Cluster expansion of a lattice gas on the square lattice of alternating rows: how to share the energy among clusters

The infinite square lattice of alternating rows consists of the integer points (x, y), of type A for even y and B for odd y, with metric R² = x² + y². Each site has an occupation n = 0 or 1, and H = Σ V nᵢnⱼ + Σ W nᵢnⱼnₖ − Σ μ nᵢ, counting each pair once, with couplings labelled by symmetry class. W acts on every image of the right triangle (0,0), (1,0), (0,1) (2 per site).

class | R² | example | pairs per site
1 | 1 | (0,0) to (0,1), A–B | 1
1′ | 1 | (0,0) to (1,0), A–A | 1/2
1″ | 1 | (0,1) to (1,1), B–B | 1/2

Bound the ground-state energy per site, E₀, for (V₁, V₁′, V₁″, W, μ) = (4, 1, 2, −1, 7), (3, 1, −1, 1, 9) and (4, 2, −1, −1, 5).

With spatial averages θ = ⟨n⟩, P = ⟨nᵢnⱼ⟩ and T = ⟨nᵢnⱼnₖ⟩, the energy per site is E = V₁P₁ + (1/2)V₁′P₁′ + (1/2)V₁″P₁″ + 2WT − (1/2)μθ_A − (1/2)μθ_B. If a cluster's energy ε averages to E over its symmetry images, then E₀ ≥ min ε. Equal shares divide each coefficient by the number of such terms in the cluster. Optimized shares, from a linear program, move weight between terms that are congruent under the lattice's symmetries. Consistent marginals also allow differences of congruent products that are not in H, which average to zero too. Every bound is checked exactly on all states. The clusters need not be nested, and a site's letter also stands for its value.

sites | cluster | terms in θ_A, θ_B, P₁, P₁′, P₁″, T | states up to symmetry
4 | a (0,0), b (1,0), c (0,1), d (1,1) | 2, 2, 2, 1, 1, 2 | 10
6 | a (0,0), b (1,0), c (0,1), d (1,1), e (0,2), f (1,2) | 4, 2, 4, 2, 1, 4 | 24
8 | a (0,−1), b (1,−1), c (−1,0), d (0,0), e (1,0), f (2,0), g (0,1), k (1,1) | 4, 4, 4, 3, 2, 8 | 88
9 | a (0,0), b (1,0), c (2,0), d (0,1), e (1,1), f (2,1), g (0,2), k (1,2), l (2,2) | 6, 3, 6, 4, 2, 8 | 168
12 | a (−1,−1), b (0,−1), c (1,−1), d (2,−1), e (−1,0), f (0,0), g (1,0), k (2,0), l (−1,1), m (0,1), o (1,1), p (2,1) | 4, 8, 8, 3, 6, 12 | 1120

The 4-site cluster can be checked by hand. The table below lists its states up to symmetry, with their sums of the terms in θ_A, θ_B, P₁, P₁′, P₁″, T, and their energies.
For (4, 1, 2, −1, 7), equal shares for (θ_A, θ_B, P₁, P₁′, P₁″, T) are (−7/4, −7/4, 2, 1/2, 1, −1), which gives ε₁ ≥ −15/4.
For (3, 1, −1, 1, 9), equal shares are (−9/4, −9/4, 3/2, 1/2, −1/2, 1), which gives ε₂ ≥ −23/4.
For (4, 2, −1, −1, 5), equal shares are (−5/4, −5/4, 2, 1, −1/2, −1), which gives ε₃ ≥ −3.

abcd | sums of its terms | 4ε₁ | 4ε₂ | 4ε₃
0000 | 0, 0, 0, 0, 0, 0 | 0 | 0 | 0
0001 | 0, 1, 0, 0, 0, 0 | −7 | −9 | −5
0011 | 0, 2, 0, 0, 1, 0 | −10 | −20 | −12
0100 | 1, 0, 0, 0, 0, 0 | −7 | −9 | −5
0101 | 1, 1, 1, 0, 0, 0 | −6 | −12 | −2
0110 | 1, 1, 0, 0, 0, 0 | −14 | −18 | −10
0111 | 1, 2, 1, 0, 1, 0 | −9 | −23 | −9
1100 | 2, 0, 0, 1, 0, 0 | −12 | −16 | −6
1101 | 2, 1, 1, 1, 0, 1 | −15 | −15 | −7
1111 | 2, 2, 2, 1, 1, 2 | −14 | −16 | −10

For (4, 1, 2, −1, 7), take vacancies only where 2x + y ≡ 1 mod 4 (4-site cell). Its moments (θ_A, θ_B, P₁, P₁′, P₁″, T) are (1, 1/2, 1/2, 1, 0, 1/2), so E₀ ≤ −15/4. The table gives a lowest state of each cluster under equal shares, and its lower bounds. Gaps, in brackets, are relative to the ordering energy (a uniformly random configuration’s energy minus this one’s), −19/8 + 15/4 = 11/8. Consistent marginals gain nothing over optimized shares on these clusters. An entry “same” repeats the bound to its left.

sites | lowest state | equal | optimized
4 | 1101 | −15/4 | same
6 | 110111 | −15/4 | same
8 | 11100111 | −17/4 (36%) | −15/4
9 | 111010111 | −23/6 (6.1%) | −15/4
12 | 010111110101 | −15/4 | same

So E₀ = −15/4. On 8 sites equal shares pick 11100111, which, averaged over the cluster's symmetries, gives ⟨d⟩ = 0 but ⟨c⟩ = 1, although these are congruent.

For (3, 1, −1, 1, 9), take vacancies only where 2x + y ≡ 0 mod 4 (4-site cell). Its moments are (1/2, 1, 1/2, 0, 1, 0), so E₀ ≤ −23/4. Gaps, in brackets, are relative to the ordering energy, −7/2 + 23/4 = 9/4. Consistent marginals gain nothing over optimized shares on these clusters.

sites | lowest state | equal | optimized
4 | 0111 | −23/4 | same
6 | 011101 | −23/4 | same
8 | 11100111 | −29/4 (67%) | −23/4
9 | 101111101 | −6 (11%) | −23/4
12 | 111101011111 | −23/4 | same

So E₀ = −23/4.

For (4, 2, −1, −1, 5), take vacancies on type A and particles on type B. Its moments are (0, 1, 0, 0, 1, 0), so E₀ ≤ −3. Gaps, in brackets, are relative to the ordering energy, −13/8 + 3 = 11/8. Consistent marginals gain nothing over optimized shares on these clusters.

sites | lowest state | equal | optimized
4 | 0011 | −3 | same
6 | 001100 | −3 | same
8 | 11100111 | −17/4 (91%) | −3
9 | 000111000 | −3 | same
12 | 111100001111 | −3 | same

So E₀ = −3.

The linear programs for the two largest clusters took 0.06 s on 9 sites and 0.5 s on 12 sites.